Quantum bond vibrations in a C₂₄H₁₈ skeleton with three six-membered rings and one eight-membered ring

In a Su–Schrieffer–Heeger model without Coulomb terms, 24 π electrons in all, each of spin ½, move on 24 carbon atoms, bonded along 1–2–3–4–5–6–7–8–9–10–11–12–5, 1–24–23–4, 9–17–18–19–20–21–22–17, 10–16–15–14–13–11. The one-electron matrix h has −t on each of the 27 bonds, and each t is the coordinate of its own untruncated oscillator, with the potential (t − 1)²/κ and the quantum ω. In units of an unstrained bond's hopping, κ = 1 and ω = 0.1. Enclose the ground energy E, counted from the free oscillators' zero-point energy.

Bounds are rounded outwards (lower ones down, upper ones up), and both terms of a bond's energy are rounded so as to lower it. The tables' gaps come from the printed numbers.

At t = 1, det(x + h) = (x − 1)³(x + 1)³(x¹⁸ − 24x¹⁶ + 240x¹⁴ − 1299x¹² + 4135x¹⁰ − 7864x⁸ + 8640x⁶ − 4955x⁴ + 1128x² − 16). The occupied Hückel levels are −2.420, −2.205, −2.042, −1.746, −1.617, −1.282, −1.117, −1.000, −1.000, −1.000, −0.738, −0.123, which before rounding give −32.578. A Lewis structure that doubles 1–24, 2–3, 4–23, 5–12, 6–7, 8–9, 10–16, 11–13, 14–15, 17–22, 18–19, 20–21, at t = 2, gives E ≤ −12·3 = −36.

At any geometry the electrons' energy is at least −tr|X|, with X = h − μ, and tr|X| ≤ tr(A + XA⁻¹X)/2 for every matrix A > 0. That is quadratic in the t's, so H lies above a set of softened harmonic oscillators. For μ = 0 and a diagonal A, each atom adds −A/2. A bond gains −ct², with c the mean of 1/A on its two atoms, and its ground energy is −c/(1 − κc) + (ω/2)(√(1 − κc) − 1).
A = 2.5, as in McClelland's bound, gives E ≥ −24·1.25 − 27(0.6667 + 0.0113) = −48.306. Better, take A = 2.4 on the 18 atoms with two bonds and 2.8 on the six atoms with three bonds:
13 bonds of type 2–2: c = 5/12, 1 − κc = 7/12, energy −0.7143 − 0.0119
ten bonds of type 2–3: c = 65/168, 1 − κc = 103/168, energy −0.6311 − 0.0109
four bonds of type 3–3: c = 5/14, 1 − κc = 9/14, energy −0.5556 − 0.01
So E ≥ −(18·2.4 + 6·2.8)/2 − 13·0.7262 − 10·0.642 − 4·0.5656 = −48.123.

From above, relaxing the bonds to t = 1 + κp, with p the bond order, moves the levels to −3.75, −3.50, −3.34, −2.86, −2.58, −2.03, −1.77, −1.68, −1.68, −1.65, −1.28, −0.58, at an elastic cost of 10.485. From the unrounded levels, that determinant gives E ≤ −42.925, and mixing in states with one phonon and one electron–hole pair gives E ≤ −43.027 (70 ms). The unrounded levels' HOMO–LUMO gap goes from 0.246 to 1.169. The tables give upper minus lower bound relative to the upper bound's gain over Hückel, here 10.449. The choice A = |X|, with μ at the Fermi level, makes the inequality exact at one geometry. At the relaxed one its diagonal is 2.19, 2.23, 2.16, 2.47, 2.40, 2.07, 2.15, 2.04, 2.35, 2.40, 2.44, 1.98, 2.15, 2.20, 2.19, 2.17, 2.47, 2.16, 2.23, 2.19, 2.23, 2.16, 2.16, 2.23. The first two rows are worked above, and each later bound is a separate certificate with a full matrix A.
A | E ≥ | gap
a number | −48.306 | 51%
by number of bonds | −48.123 | 49%
|X| with every t ≈ 1.60 | no bound: the oscillators are unstable | undefined
|X| at the relaxed geometry | −43.420 | 3.8%
optimized (30 ms) | −43.411 | 3.7%

At the relaxed geometry the comparison potential touches the true one and is convex, so for classical nuclei that geometry is the global minimum (to 10⁻⁶ in energy). The optimized A leaves frequencies of 0.26 to 0.80 times ω. Against the determinant it loses 0.486, 1.7% of that in the potential's minimum and 98.3% in zero-point energy, while the phonon admixture gains 0.102. Uncertified:
bonds | Hückel p | relaxed t | mean t in the lower bound
1–2, 1–24 | 0.66 | 1.66 | 1.65
2–3, 23–24 | 0.68 | 1.68 | 1.67
3–4, 4–23 | 0.61 | 1.63 | 1.62
4–5 | 0.40 | 1.32 | 1.33
5–6 | 0.41 | 1.31 | 1.36
5–12 | 0.75 | 1.85 | 1.78
6–7 | 0.79 | 1.88 | 1.82
7–8 | 0.48 | 1.35 | 1.41
8–9 | 0.74 | 1.85 | 1.78
9–10 | 0.34 | 1.27 | 1.31
9–17 | 0.42 | 1.33 | 1.35
10–11 | 0.56 | 1.58 | 1.56
10–16 | 0.66 | 1.67 | 1.65
11–12 | 0.40 | 1.32 | 1.36
11–13 | 0.64 | 1.66 | 1.63
13–14 | 0.63 | 1.64 | 1.65
14–15 | 0.68 | 1.68 | 1.66
15–16 | 0.62 | 1.64 | 1.64
17–18, 17–22 | 0.60 | 1.63 | 1.61
18–19, 21–22 | 0.68 | 1.68 | 1.68
19–20, 20–21 | 0.65 | 1.66 | 1.65

one change | range of relaxed t | E ≥, relaxed A | E ≥, optimized A | E ≤ | gap
ω = 0.03 | as above | −43.074 | −43.073 | −42.957 | 1.1%
ω = 0.3 | as above | −44.407 | −44.335 | −43.205 | 11%
ω = 0.5 | as above | −45.395 | −45.207 | −43.355 | 17%
ω = 1 | as above | −47.865 | −47.221 | −43.658 | 32%
κ = 0.1 | 1.03 to 1.08 | −33.684 | −33.682 | −33.615 | 6.5%
κ = 0.2 | 1.06 to 1.16 | −34.779 | −34.775 | −34.654 | 5.8%
κ = 0.3 | 1.09 to 1.25 | −35.867 | −35.861 | −35.694 | 5.4%
κ = 1.2 | 1.32 to 2.08 | −45.578 | −45.568 | −45.140 | 3.4%
κ = 1.5 | 1.38 to 2.37 | unstable | −48.809 | −48.321 | 3.1%